Sums of squares for the gap of a qutrit chain with a matrix-product ground state

On an infinite chain with the states |0⟩, |1⟩, |2⟩, Ω has amplitudes ⋯A(s₁)A(s₂)⋯, where
A(0) = [[0,0,0], [0,0,0], [3,0,0]]
A(1) = [[0,2,0], [0,0,1], [0,0,0]]
A(2) = [[3,0,0], [0,−2,0], [0,0,−2]]
In H = Σhᵢ, each h projects 3 adjacent sites on the kernel of their density matrix in Ω. Bound the bulk gap Δ.

All bounds are rounded outwards (lower ones down, upper ones up).

The entries of A(s₁)A(s₂)A(s₃) give the 3-site states that occur in Ω:
(1,1): 6|110⟩ + 27|222⟩
(1,2): 8|122⟩ − 12|212⟩ + 18|221⟩
(1,3): −4|112⟩ − 4|121⟩ + 6|211⟩
(2,1): 9|102⟩ − 6|120⟩ − 6|210⟩
(2,2): 6|101⟩ − 8|222⟩
(2,3): 4|122⟩ + 4|212⟩ + 4|221⟩
(3,1): 27|022⟩ − 18|202⟩ + 12|220⟩
(3,2): −12|012⟩ + 18|021⟩ − 12|201⟩
(3,3): 6|011⟩ − 8|222⟩
They span 9 of 27 dimensions. Products of length 3 span all 3×3 matrices and 4 sites have exactly 9 zero-energy states. So on any longer stretch those differ only by their end indices, and Ω is the infinite chain's only one. The range of h, split into the parts P that it does not mix, is the orthogonal complement, spanned by these orthogonal vectors (squared norms in brackets):
P₁: φ₁ = |000⟩ (1); φ₂ = |001⟩ (1); φ₃ = |002⟩ (1); φ₄ = |010⟩ (1); φ₅ = |020⟩ (1); φ₆ = |100⟩ (1); φ₇ = |111⟩ (1); φ₈ = |200⟩ (1)
P₂: φ₉ = 8|011⟩ + 8|101⟩ − 27|110⟩ + 6|222⟩ (893)
P₃: φ₁₀ = |012⟩ − |201⟩ (2); φ₁₁ = 3|012⟩ + 4|021⟩ + 3|201⟩ (34)
P₄: φ₁₂ = 2|022⟩ + 3|202⟩ (13); φ₁₃ = 12|022⟩ − 8|202⟩ − 39|220⟩ (1729)
P₅: φ₁₄ = |120⟩ − |210⟩ (2); φ₁₅ = 4|102⟩ + 3|120⟩ + 3|210⟩ (34)
P₆: φ₁₆ = |112⟩ − |121⟩ (2); φ₁₇ = 3|112⟩ + 3|121⟩ + 4|211⟩ (34)
P₇: φ₁₈ = 3|122⟩ − |212⟩ − 2|221⟩ (14)

The transfer map E(X) = ΣA(s)XA(s)ᵀ is [[9,4,0], [0,4,1], [9,0,4]] on X₁₁,X₂₂,X₃₃, [[−6,2], [0,4]] on X₁₂,X₂₃ (likewise transposed) and −6 on X₁₃ (likewise transposed). From (x + 6)⁴(x − 4)²(x − 10)(x² − 7x + 18) = 0 its top eigenvalue is λ = 10, with left eigenvector L = diag(9, 6, 1) and right R = diag(4, 1, 6). The next in modulus is −6, so the correlation length is 1.96.

Upper bound. Superpose, with phases zˣ = e^(ikx), the states in which site x has B in place of A, where B(0) = e₃₂, B(1) = 0, B(2) = e₁₂ in matrix units eᵢⱼ. A term of H feels only the copies with B under it, and each φ with N ≠ 0 contributes:
φ | N = ⟨φ|BAA + zABA + z²AAB⟩ | tr(N†LNR)/‖φ‖²
φ₄ | 3e₃₁ | 36
φ₉ | (24−36z)e₁₂ + 8ze₂₃ | 1008/47 − (15552/893) cos k
φ₁₀ | (−2+2z)e₃₃ | 24 − 24 cos k
φ₁₁ | (−14+6z)e₃₃ | 696/17 − (504/17) cos k
φ₁₂ | 8e₃₂ | 64/13
φ₁₃ | (48−104z)e₃₂ | 7.588 − (768/133) cos k
φ₁₄ | −3e₁₁ | 162
φ₁₅ | 9e₁₁ − 8ze₂₂ | 1650/17
φ₁₈ | (6−6z)e₁₃ | 1944/7 − (1944/7) cos k
The sum 671.7 − 354.6 cos k, over λ³tr(LR) = 48000, is the energy per site: 0.02138 at k = π. Copies 0,1,2,3 sites apart overlap by 1/48, −1/80, 3/400, −9/2000, and the Fourier sum of all overlaps is the squared norm per site, 1/12. So Δ ≤ 0.257. The single mode Σₓe^(ikx)(Oₓ − ⟨O⟩)Ω with O = |2⟩⟨0| and k = π gives 0.317. Optimizing B on 1, 2, 3, 4 sites (18, 54, 162, 486 parameters, 2 s) gives Δ ≤ 0.257, 0.236, 0.218, 0.202 at k = π, π, π, 0.

Lower bounds. Let εₘ be the least nonzero level of m consecutive terms with open ends. Terms more than 2 apart commute, so their products are ≥ 0, and ‖h‖ ≤ 1. Squaring the block and adding its translates, as Knabe did, then gives Δ ≥ (mεₘ − 2²)/(m − 2), which no length below makes positive. More flexibly, a semidefinite program makes Σᵢⱼhᵢhⱼ/(m − |i − j|) − γΣhᵢ/m + Y⊗1 − 1⊗Y ≥ 0 on the block, where Y acts on the excited states of m − 1 terms, within each class of strings that they connect. Over all translates Y cancels and only distant products are missing, so H² ≥ γH and Δ ≥ γ.
m | largest matrix | εₘ ≥ | unknowns in Y | γ | seconds
3 | 31 | 0.0609 | 218 | fails (≈ −0.34) | 0.2
4 | 90 | 0.0613 | 2115 | fails (≈ −0.089) | 5
5 | 252 | 0.0675 | – | not run | 0.3

So Δ ≤ 0.202, and none of these lower bounds is positive. A ring of 9 sites has gap 0.136 (uncertified).